Choosing N-representability conditions beyond P, Q and G: 6 electrons in 6 orbitals of the cation N[CH+]N with its N3–H7 and N3–H8 bonds stretched to 2.20 Å

The cation CH₅N₂⁺ (SMILES N[CH+]N, with its heavy atoms numbered from the left), with its N3–H7 and N3–H8 bonds stretched from 1.01 to 2.20 Å. Bond lengths in Å: N1–C, C–N3 1.30. We keep 6 electrons in 6 localized RHF/def2-SVP orbitals, and freeze the other 18. Filled in the mean field: 1 = sp(N3), 2 = π(C–N3), 3 = σ(H7–N3–H8). Empty: 4 = σ*(N3–H7), 5 = σ*(N3–H8), 6 = π*(N1–C–N3).

H = Σ h_pq E_pq + ½ Σ (pq|rs)(E_pq E_rs − δ_qr E_ps), where E_pq = a_p†a_q + b_p†b_q, and a and b annihilate up and down electrons. Our bounds are for this finite model, defined by these rounded integrals, with h_pq = h_qp, (pq|rs) = (qp|rs) = (rs|pq) and all others zero. Repulsion integrals under 10 were replaced by their mean field. All energies are in millihartree.
h11 = −3297, h22 = −2907, h33 = −2331, h44 = −2142, h55 = −2234, h66 = −1953, h13 = 2, h14 = −297, h15 = −256, h26 = −458, h34 = −429, h35 = 479, h45 = 322
(11|11) = 678, (11|22) = 524, (11|33) = 396, (11|44) = 386, (11|55) = 406, (11|66) = 359, (22|22) = 571, (22|33) = 348, (22|44) = 328, (22|55) = 352, (22|66) = 442, (33|33) = 351, (33|44) = 348, (33|55) = 367, (33|66) = 267, (44|44) = 502, (44|55) = 262, (44|66) = 248, (55|55) = 499, (55|66) = 267, (66|66) = 513
(12|12) = 65, (13|13) = 59, (14|14) = 55, (15|15) = 55, (16|16) = 28, (23|23) = 11, (24|24) = 10, (25|25) = 11, (26|26) = 108, (34|34) = 123, (35|35) = 134, (45|45) = 43
(11|14) = 100, (11|15) = 86, (11|26) = 143, (11|34) = 105, (11|35) = −124, (11|45) = −82, (22|14) = 71, (22|15) = 60, (22|26) = 92, (22|34) = 106, (22|35) = −122, (22|45) = −89, (33|14) = 18, (33|15) = 16, (33|26) = 61, (33|34) = 33, (33|35) = −29, (33|45) = −24, (44|13) = 57, (44|26) = 62, (44|34) = −77, (44|35) = −90, (44|45) = −18, (55|13) = −55, (55|14) = 21, (55|15) = 18, (55|26) = 69, (55|34) = 103, (55|35) = 51, (55|45) = −12, (66|14) = 42, (66|15) = 35, (66|26) = −40, (66|34) = 69, (66|35) = −78, (66|45) = −58
(12|16) = 42, (12|24) = 12, (12|25) = 11, (13|14) = 25, (13|15) = −31, (13|34) = −31, (13|35) = −29, (14|26) = 28, (14|34) = 47, (14|35) = −28, (14|45) = −27, (15|26) = 26, (15|34) = 18, (15|35) = −44, (15|45) = −22, (23|25) = −10, (26|34) = 31, (26|35) = −35, (26|45) = −25, (34|45) = −43, (35|45) = 62

How cheaply can we bound the energy E of the lowest singlet to within 2? The variational 2-RDM (two-electron reduced density matrix) lower bound, or bootstrap, is a semidefinite program. Its unknowns are the one- and two-body moments (expectation values), and it minimizes ⟨H⟩ under conditions that the true state meets. The moments that it finds, the minimizer, need not be those of any state. They can be taken real, and averaged over spin rotations and the changes of orbitals' signs that leave H unchanged. We start with the sum rules ⟨N⟩ = 6, ⟨E_pq N⟩ = 6⟨E_pq⟩ and ⟨S²⟩ = 0, and with ⟨O†O⟩ ≥ 0 for every O that removes two electrons (the P condition), adds two (Q) or moves one (G). At each step we try further conditions, going on to larger ones, up to a limit, if none gains much. We shortlist them by their results, and from that list keep the cheapest that meets the target, or else the cheapest that gains at least three quarters as much as the best.

For orbital 1, say, α1 = a1†a1, β1 = b1†b1, α1′ = 1 − α1, n1 = E11, m1 = 2 − n1, S1 is its spin, and d1 projects on double occupation. A configuration lists the number of electrons in each orbital. The upper bound comes from a truncated configuration-interaction (CI) trial state, here multireference CISD (up to two electrons moved from 222000, 220020 or 220200), at −10790.27. Its main configurations, with their weights rounded down, are 222000 78.1%, 220020 5.5%, 220200 5.4%, 220110 2.6%, 121200 1.7%, 121020 1.5%. We build several such states with the help of full CI, which is affordable here, and pick one with a small error. Full CI also guides the search, by showing how much is left to gain. Numbers are computed in floating point unless they are called proved. Proved bounds are rounded outwards. Unproved energies and gains can be off by 1 in their last digit, as we round them so that they add up. Working uses the printed numbers, an expectation value given without working uses the unrounded moments, and a 0 may be a small number rounded.

Step 1. P, Q and G give −10800.97, which leaves a gap of 10.70. We show a few of the moments, rounded, in units of 10⁻⁴. We mostly pick ones that differ a lot from the trial state's, or that a test below depends on.
moment | meaning | trial state | minimizer
d6 | π*(N1–C–N3) doubly occupied | 87 | 143
m2 | holes in π(C–N3) | 258 | 626
m2m3 | holes in π(C–N3) times holes in σ(H7–N3–H8) | 125 | 724
m2n4 | holes in π(C–N3) times electrons in σ*(N3–H7) | 80 | 730
m2n6 | holes in π(C–N3) times electrons in π*(N1–C–N3) | 427 | 700
S3·S6 | spin correlation of σ(H7–N3–H8) and π*(N1–C–N3) | −2 | −75
E62² | a pair from π(C–N3) to π*(N1–C–N3) | −1750 | −2150
Against the trial state, the minimizer changes the terms of H that move no electrons by +20.4. Among the others, it saves most on moving a pair from π(C–N3) to π*(N1–C–N3) (−4.3), then an electron from σ(H7–N3–H8) to σ*(N3–H7) (−3.9), then an electron from σ(H7–N3–H8) to σ*(N3–H8) (−3.7).
With K = n4 + n5 + n6 electrons excited, ⟨K(K − 1)⟩/⟨K⟩ would be 1 for double excitations alone. It is 1.06 in the trial state and 1.44 in the minimizer, whose excitations come in larger bunches.

To find the numbered tests, we scan thousands of simple inequalities at the minimizer, and pick a few that it breaks, favouring short ones with a large estimated gain.

(1) X = β3′ + α6 − α2′ takes integer values, so X(X − 1) ≥ 0.
⟨½X(X − 1)⟩ = ⟨α2′ − α2′β3′ − α2′α6 + β3′α6⟩ = 313 − 197 − 201 + 38 = −47, which is impossible. The trial state gives 1.5.

Erdahl's T2 condition is ⟨O†O + OO†⟩ ≥ 0 for any sum O of products of a creator followed by two annihilators. The three-body terms cancel.
(2) This tests the amplitude for moving two electrons from π(C–N3) and σ*(N3–H8) to σ(H7–N3–H8) and π*(N1–C–N3) with the T2 operators u = b6†a3a6, v = b6†a2a4 and w = b6†a2a5, writing (u,v) for ⟨u†v + vu†⟩.
(u,u) = ⟨α3α6β6′ + α3′α6′β6⟩ = ⟨α6 − α3′α6 + α3′β6 − α6β6⟩ = 201 − 88 + 38 − 143 = 8
(v,v) = ⟨α2α4β6′ + α2′α4′β6⟩ = ⟨α4 − α2′α4 + α2′β6 − α4β6⟩ = 1115 − 216 + 149 − 76 = 972
(w,w) = ⟨α2α5β6′ + α2′α5′β6⟩ = ⟨α5 − α2′α5 + α2′β6 − α5β6⟩ = 1101 − 195 + 149 − 59 = 996
(u,v) = ⟨a3†a6†a4a2⟩ = −125
(u,w) = ⟨a3†a6†a5a2⟩ = 127
(v,w) = ⟨a5†a4 − a5†a4α2′ − a5†a4β6⟩ = 453 − (−5) − (−42) = 500
For O = 4u + v − w, (O,O) = 16(8) + 972 + 996 + 8(−125) − 8(127) − 2(500) = −920, which is impossible. The trial state gives 563. Mixing in 920/1483 ≈ 62% of the trial state would repair it, so alone it can close at most that much of the gap.

T1 is like T2, but for products of three annihilators. T2′ extends T2 by letting each of its two squares add its own single annihilators, on any of the same orbitals, to O. Braces limit O to some orbitals. Three sets in braces give the orbitals for each of O's three factors. Doublet or quartet limits O to that spin. We can ask that a few orbitals have a positive reduced density matrix, with only the electron numbers and spins that the other orbitals can complete. Its higher moments are new unknowns, shared with any other condition on those orbitals.
A condition's cost is its number of Lagrange multipliers: one for an equation or inequality, and r(r + 1)/2 for each spin block with r rows, which makes 2034 for P, Q and G. Its least eigenvalue is that of its matrix at the current minimizer, in the moments' units, with a row for each distinct product of operators. Its gain is the rise in the bound when we add it and solve again. A density matrix has a row for each allowed state. Higher moments are chosen to make the least eigenvalue as large as possible, even where kept conditions share them.
To search for good orbitals for a type of condition, we estimate the gains of many choices, solve with up to three of the most promising, and list the best. Other candidates may just take the orbitals of a numbered test. In all we solve with 16 conditions, and list 8.
condition | cost | least eigenvalue | gain
(2) alone | 1 | – | 0.17
T1 on {3,4,5} | 37 | −107 | 0.45
(1) for every choice of orbitals | 60 | – | 0.07
T2 on {6}†{2,3}{4,5,6} | 99 | −52 | 0.18
density matrix of {3,4,5} | 105 | −12 | 1.41
density matrix of {2,3,6} | 105 | −3.2 | 0.18
doublet T1 on {1,3}{1,4,5}{3,4,5} | 171 | −91 | 2.94
T2′ on {3,4,5}†{3,4}{3,5} | 423 | −119 | 0.94
We keep doublet T1 on {1,3}{1,4,5}{3,4,5}, and the gap falls to 7.76.

Step 2.
moment | meaning | trial state | minimizer
d6 | π*(N1–C–N3) doubly occupied | 87 | 145
m2 | holes in π(C–N3) | 258 | 554
m1n6 | holes in sp(N3) times electrons in π*(N1–C–N3) | 39 | 322
m2n4 | holes in π(C–N3) times electrons in σ*(N3–H7) | 80 | 503
E62² | a pair from π(C–N3) to π*(N1–C–N3) | −1750 | −2204
⟨K(K − 1)⟩/⟨K⟩ is 1.29, against 1.06 in the trial state.

(3) This tests the amplitude for moving an electron from π(C–N3) to π*(N1–C–N3) with the T2 operators u = b6†a2a6, v = b1†a1a6 and w = b1†a1a2.
(u,u) = ⟨α2α6β6′ + α2′α6′β6⟩ = ⟨α6 − α2′α6 + α2′β6 − α6β6⟩ = 195 − 195 + 147 − 145 = 2
(v,v) = ⟨α1β1′α6 + α1′β1α6′⟩ = ⟨α1′ − α1′β1′ − α1′α6 + β1′α6⟩ = 360 − 114 − 73 + 88 = 261
(w,w) = ⟨α1β1′α2 + α1′β1α2′⟩ = ⟨β1′ − α1′β1′ + α1′α2′ − β1′α2′⟩ = 360 − 114 + 69 − 58 = 257
(u,v) = ⟨−a1†b6†b1a2⟩ = 51
(u,w) = ⟨a1†b6†b1a6⟩ = −14
(v,w) = ⟨−a6†a2α1′ + a6†a2β1′⟩ = −2 + 53 = 51
For O = 10u − 2v + w, (O,O) = 100(2) + 4(261) + 257 − 40(51) + 20(−14) − 4(51) = −1023, which is impossible. The trial state gives 903.

(4) X = α1′ + β2′ − β6 takes integer values, so X(X − 1) ≥ 0.
⟨½X(X − 1)⟩ = ⟨β6 + α1′β2′ − α1′β6 − β2′β6⟩ = 195 + 58 − 88 − 195 = −30, which is impossible. The trial state gives 0.9.

We solve with 12 conditions, and list 6.
condition | cost | least eigenvalue | gain
(4) alone | 1 | – | 0.22
T1 on {1,2,6} | 37 | −54 | 0.55
doublet T2 on {3,4,5}†{2,6}{2,6} | 78 | −46 | 0.10
density matrix of {1,2,6} | 105 | −4.3 | 1.18
T2′ on {3,4,5}†{2,6}{2,6} | 259 | −47 | 0.12
T1 on {2}{1,3,4,5,6}{1,3,4,5,6} | 380 | −124 | 1.38
We keep the density matrix of {1,2,6}, and the gap falls to 6.58.

Step 3.
moment | meaning | trial state | minimizer
d6 | π*(N1–C–N3) doubly occupied | 87 | 135
m2 | holes in π(C–N3) | 258 | 522
m2n4 | holes in π(C–N3) times electrons in σ*(N3–H7) | 80 | 442
S3·S6 | spin correlation of σ(H7–N3–H8) and π*(N1–C–N3) | −2 | −50
E62² | a pair from π(C–N3) to π*(N1–C–N3) | −1750 | −2167
⟨K(K − 1)⟩/⟨K⟩ is 1.24, against 1.06 in the trial state.

(5) This tests the amplitude for moving an electron from σ*(N3–H7) to σ*(N3–H8) with the T2 operators u = b6†a3a6, v = b5†a2a6, w = b6†a2a4 and x = b6†a2a5.
(u,u) = ⟨α3α6β6′ + α3′α6′β6⟩ = ⟨α6 − α3′α6 + α3′β6 − α6β6⟩ = 23
(v,v) = ⟨α2β5′α6 + α2′β5α6′⟩ = ⟨α6 + α2′β5 − α2′α6 − β5α6⟩ = 42
(w,w) = ⟨α2α4β6′ + α2′α4′β6⟩ = ⟨α4 − α2′α4 + α2′β6 − α4β6⟩ = 1062
(x,x) = ⟨α2α5β6′ + α2′α5′β6⟩ = ⟨α5 − α2′α5 + α2′β6 − α5β6⟩ = 1046
(u,v) = ⟨−a2†b6†b5a3⟩ = 28
(u,w) = ⟨a3†a6†a4a2⟩ = −114
(u,x) = ⟨a3†a6†a5a2⟩ = 111
(v,w) = ⟨−a6†b6†b5a4⟩ = 8
(v,x) = ⟨−a6†b6†b5a5⟩ = −28
(w,x) = ⟨a5†a4 − a5†a4α2′ − a5†a4β6⟩ = 587
For O = 8u − 3v + 2w − 2x, (O,O) = 64(23) + 9(42) + 4(1062) + 4(1046) − 48(28) + 32(−114) − 32(111) − 12(8) + 12(−28) − 8(587) = −3390, which is impossible. The trial state gives 2162.

We solve with 21 conditions, and list 10.
condition | cost | least eigenvalue | gain
(5) with any coefficients | 10 | −42 | 0.15
doublet T1 on {2}{2,6}{1,3,4,5} | 78 | −46 | 0.32
density matrix of {3,4,5} | 105 | −2.1 | 0.25
T1 on {1,3,4,5} | 220 | −46 | 0.34
doublet T2 on {1,4,5}†{6}{1,3,4,5} | 300 | −49 | 0.08
T2 on {5,6}†{2,3}{4,5,6} | 378 | −43 | 0.15
quartet T2 on {3,4,5,6}†{2,4,5,6}{3,4,5,6} | 820 | −70 | 0.49
density matrix of {1,3,4,5} | 860 | −1.7 | 1.29
T1 on {1,2,3,4,5} | 875 | −86 | 0.91
doublet T1 on {2,6}{1,2,3,4,5}{1,2,3,4,5} | 1035 | −124 | 1.67
We keep the density matrix of {1,3,4,5}, and the gap falls to 5.29.

Step 4.
moment | meaning | trial state | minimizer
m2 | holes in π(C–N3) | 258 | 404
m2m3 | holes in π(C–N3) times holes in σ(H7–N3–H8) | 125 | 469
m3n6 | holes in σ(H7–N3–H8) times electrons in π*(N1–C–N3) | 124 | 469
E31 | an electron from sp(N3) to σ(H7–N3–H8) | −32 | −40
E62² | a pair from π(C–N3) to π*(N1–C–N3) | −1750 | −2225
Against the trial state, the minimizer changes the terms of H that move no electrons by +12.4. Among the others, it saves most on moving a pair from π(C–N3) to π*(N1–C–N3) (−5.1), then an electron from sp(N3) to σ(H7–N3–H8) (−1.9), then an electron from σ(H7–N3–H8) to σ*(N3–H8) (−1.9).

We solve with 10 conditions, and list 4.
condition | cost | least eigenvalue | gain
T1 on {1,2,4,5} | 220 | −15 | 0.01
doublet T2 on {2,3,4,5,6}†{6}{2,3,6} | 325 | −29 | 0.11
doublet T1 on {2,6}{1,3,4,5}{1,3,4,5} | 528 | −98 | 1.18
T1 on {2,6}{1,3,4,5,6}{1,3,4,5,6} | 1171 | −99 | 1.36
We keep doublet T1 on {2,6}{1,3,4,5}{1,3,4,5}, and the gap falls to 4.11.

Step 5.
moment | meaning | trial state | minimizer
m2 | holes in π(C–N3) | 258 | 370
n6 | electrons in π*(N1–C–N3) | 258 | 346
m2m3 | holes in π(C–N3) times holes in σ(H7–N3–H8) | 125 | 260
m2n6 | holes in π(C–N3) times electrons in π*(N1–C–N3) | 427 | 580
E62² | a pair from π(C–N3) to π*(N1–C–N3) | −1750 | −2066

(6) This tests the amplitude for moving two electrons from σ(H7–N3–H8) to π(C–N3) and π*(N1–C–N3) with the T2 operators u = b3†a2a6, v = b6†a3a6, w = b6†a4a6 and x = b6†a5a6.
(u,u) = ⟨α2β3′α6 + α2′β3α6′⟩ = ⟨α2′ − α2′β3′ − α2′α6 + β3′α6⟩ = 185 − 70 − 168 + 65 = 12
(v,v) = ⟨α3α6β6′ + α3′α6′β6⟩ = ⟨α6 − α3′α6 + α3′β6 − α6β6⟩ = 173 − 62 + 65 − 121 = 55
(w,w) = ⟨α4α6β6′ + α4′α6′β6⟩ = ⟨β6 + α4α6 − α4β6 − α6β6⟩ = 173 + 33 − 41 − 121 = 44
(x,x) = ⟨α5α6β6′ + α5′α6′β6⟩ = ⟨β6 + α5α6 − α5β6 − α6β6⟩ = 173 + 42 − 44 − 121 = 50
(u,v) = ⟨−a2†b6†b3a3⟩ = −28
(u,w) = ⟨−a2†b6†b3a4⟩ = −27
(u,x) = ⟨−a2†b6†b3a5⟩ = 26
(v,w) = ⟨a4†a3α6 − a4†a3β6⟩ = 7 − 19 = −12
(v,x) = ⟨a5†a3α6 − a5†a3β6⟩ = 5 − (−20) = 25
(w,x) = ⟨a5†a4α6 − a5†a4β6⟩ = −17 − (−17) = 0
For O = 2u + v + w − x, (O,O) = 4(12) + 55 + 44 + 50 + 4(−28) + 4(−27) − 4(26) + 2(−12) − 2(25) − 2(0) = −201, which is impossible. The trial state gives 153.

Three-positivity is ⟨O†O⟩ ≥ 0 for every O with terms of degree one and three, with the three-body moments as new unknowns.
We solve with 27 conditions, and list 12. From a long list like this one we also drop some at random, but never the best of all.
condition | cost | least eigenvalue | gain
density matrix of {3,5,6} | 105 | −1.7 | 0.02
T2 on {3,6}†{6}{2,3,4,5} | 172 | −29 | 0.06
density matrix of {2,3,5,6} | 860 | −1.7 | 0.17
T1 on {2,3,4,5,6} | 875 | −60 | 0.18
T1 on {2,6}{1,2,3,6}{1,3,4,5,6} | 1008 | −54 | 0.21
three-positivity on {3,5,6} | 1094 | −5.1 | 0.01
T1 on {2,6}{1,3,4,5,6}{1,3,4,5,6} | 1171 | −35 | 0.18
all of T1 | 2695 | −65 | 0.30
T2′ on {2,3,5,6}†{2,6}{3,4,5,6} | 2891 | −62 | 0.17
three-positivity on {2,3,5,6} | 5732 | −27 | 0.14
T2 on {2,3,4,5,6}†{2,3,5}{2,4,5,6} | 6085 | −79 | 0.19
T2′ on {1,2,3,4,5,6}†{3,4,5}{1,2,3,4,5,6} | 17853 | −76 | 1.26
The last addition has cut the gain of T1 on {2,6}{1,3,4,5,6}{1,3,4,5,6} from 1.36 to 0.18. We keep T2′ on {1,2,3,4,5,6}†{3,4,5}{1,2,3,4,5,6}, and the gap falls to 2.85.

We stop here, as the conditions have grown too costly.

These five additions cost 19517, and fall short of the target. Leaving out each addition in turn would lose 0.00, 0.65, 0.26, 0.00 and 1.26. For comparison, P, Q and G would leave 4.61 with all of T1 at a cost of 2695, or 2.16 with all of T2′ at a cost of 30201.

For the conditions that we kept, the Lagrange multipliers write H as a constant plus terms with nonnegative expectation values (a sum-of-squares certificate, too long to print). Rounding them and the trial state, checking in exact arithmetic and rounding the result outwards proves −10793.13 ≤ E ≤ −10790.27.
Evaluating the certificate in the trial state shows where the remaining gap is, rounded so as to add up: 0.18 in P, 0.18 in Q, 1.18 in G, 0.28 in the density matrix of {1,2,6}, 0.19 in the density matrix of {1,3,4,5}, 0.01 in doublet T1 on {2,6}{1,3,4,5}{1,3,4,5} and 0.83 in T2′ on {1,2,3,4,5,6}†{3,4,5}{1,2,3,4,5,6}. The other condition has under 0.01. Full CI gives −10791.63, so 1.36 of the gap is the trial state's own error.